Testing the textbook uncertainty estimate for a three-term power-law potential in three dimensions

(a) A particle in three dimensions has H = −∇² + V with V = 2r² − 10/r + 2/r² (ħ²/2m = 1). E₀ is its lowest energy. The kinetic energy here is at least (9/4)/⟨r²⟩. Let C be the minimum over s > 0 of F = 9/(4s²) + V(s). Prove or refute the claim E₀ ≥ C.
(b) As in (a), with V = 2r² − 16/r + 2/r².

Bounds, including those on C, are rounded outwards (lower ones down, upper ones up). Gaps and percentages come from the rounded numbers as printed.

(a) The ground state has no node, so work among radial states. Here ∇²ψ = ψ″ + 2ψ′/r, with weight r².

Jensen's inequality would settle it if V were convex in r², but −10/r is concave in it. Here F = 2s² − 10/s + 17/(4s²), and
  s²(F + 14/3) = 2s⁴ + 14s²/3 − 10s + 17/4 = 2(s² − 1/2)² + (20/3)(s − 3/4)² ≥ 0
while F(3/4) = 9/8 − 40/3 + 68/9 = −335/72 < −4.652. So C is at most that, and at least −14/3 > −4.667.

For real W(r), integrating ‖ψ′ + Wψ‖² by parts gives H = A†A + U, with A = d/dr + W and U = V + div W − W², where div W = W′ + 2W/r (it is enough to treat ψ that vanish near r = 0). As A†A ≥ 0, E₀ ≥ inf U, and a number lies under U if the difference can be written with no negative term. With W = kr + b + a/r, U = (2 − k²)r² − 2bkr − 2ak − b² + 3k + (−2ab + 2b − 10)/r + (−a² + a + 2)/r², and inf U is largest near a = −0.945, b = 2.25 and k = 0.805. For W = 4r/5 + 67/30 − 14/(15r),
  div W = 12/5 + 67/(15r) − 14/(15r²) and W² = 16r²/25 + 268r/75 + 629/180 − 938/(225r) + 196/(225r²)
  U = 34r²/25 − 268r/75 − 197/180 − 307/(225r) + 44/(225r²)
  r²(U + 9/2) = 34r⁴/25 − 268r³/75 + 613r²/180 − 307r/225 + 44/225 = (34/25)(r² − 67r/51 + 3/8)² + (242/6975)(r − 31/88)² + 1741r²/474300 ≥ 0
so E₀ ≥ −9/2 = −4.5. That exceeds C, so the claim is true here.

Upper bound. The mean energy of any trial state is at least E₀. The state ψ = r e^(−ar) has ⟨rⁿ⁺¹⟩/⟨rⁿ⟩ = (n + 5)/(2a), and kinetic energy a²/3. So ⟨H⟩ = a²/3 + 15/a² − 5a + 2a²/3, which has a minimum near a = 3.04, and a = 3 gives E₀ ≤ 3 + 5/3 − 15 + 6 = −13/3 < −4.333.

A more flexible state does better. Take ψ = (1 + 3r)φ with φ = r e^(−4r), so that ψ′/φ = −12r + 2 + 1/r. Averaging over the normalized φ², ⟨rⁿ⁺¹⟩/⟨rⁿ⟩ = (n + 5)/8, so ⟨1/r²⟩ = 16/3, ⟨1/r⟩ = 2, ⟨r⟩ = 5/8, ⟨r²⟩ = 15/32, ⟨r³⟩ = 105/256 and ⟨r⁴⟩ = 105/256. Then
  norm = ⟨9r² + 6r + 1⟩ = 135/32 + 15/4 + 1 = 287/32
  kinetic = ⟨144r² − 48r − 20 + 4/r + 1/r²⟩ = 135/2 − 30 − 20 + 8 + 16/3 = 185/6
  potential = ⟨18r⁴ + 12r³ + 2r² − 90r − 42 + 2/r + 2/r²⟩ = 945/128 + 315/64 + 15/16 − 225/4 − 42 + 4 + 32/3 = −27011/384
and E₀ ≤ (185/6 − 27011/384)/(287/32) = −5057/1148 < −4.405.

So −4.500 ≤ E₀ ≤ −4.405, a gap of 1.2% of the zero-point energy (7.76). Numerically (uncertified) E₀ ≈ −4.4258. On the same scale the lower bound misses it by 0.96%, and the upper bounds −4.333 and −4.405 by 1.2% and 0.27%. C ≈ −4.6579 lies below the numerical E₀ by 3.0% of that scale.

(b) Jensen's inequality would settle it if V were convex in r², but −16/r is concave in it. Here F = 2s² − 16/s + 17/(4s²), and
  s²(F + 363/25) = 2s⁴ + 363s²/25 − 16s + 17/4 = 2(s² − 1/4)² + (388/25)(s − 50/97)² + 1/776 ≥ 0
while F(1/2) = 1/2 − 32 + 17 = −29/2 = −14.5. So C is at most that, and at least −363/25 = −14.52.

The state ψ = r e^(−ar) has ⟨rⁿ⁺¹⟩/⟨rⁿ⟩ = (n + 5)/(2a), and kinetic energy a²/3. So ⟨H⟩ = a²/3 + 15/a² − 8a + 2a²/3, which has a minimum near a = 4.20, and a = 4 gives E₀ ≤ 16/3 + 15/16 − 32 + 32/3 = −241/16 < −15.06. That is less than C, so the claim is false.

A valid lower bound. With W = b + a/r, U = 2r² − b² + (−2ab + 2b − 16)/r + (−a² + a + 2)/r², and inf U is largest near a = −1.00 and b = 4.11. For W = 21/5 − 1/r,
  div W = 42/(5r) − 1/r² and W² = 441/25 − 42/(5r) + 1/r²
  U = 2r² − 441/25 + 4/(5r)
  r(U + 78/5) = 2r³ − 51r/25 + 4/5 = (r − 7/12)²(2r + 7/3) + r/600 + 13/2160 ≥ 0
so E₀ ≥ −78/5 = −15.6.

So −15.60 ≤ E₀ ≤ −15.06, a gap of 3.2% of the zero-point energy (16.7). Numerically (uncertified) E₀ ≈ −15.126. On the same scale the lower bound misses it by 2.8%, and the upper by 0.40%. C ≈ −14.513 lies above the numerical E₀ by 3.7% of that scale.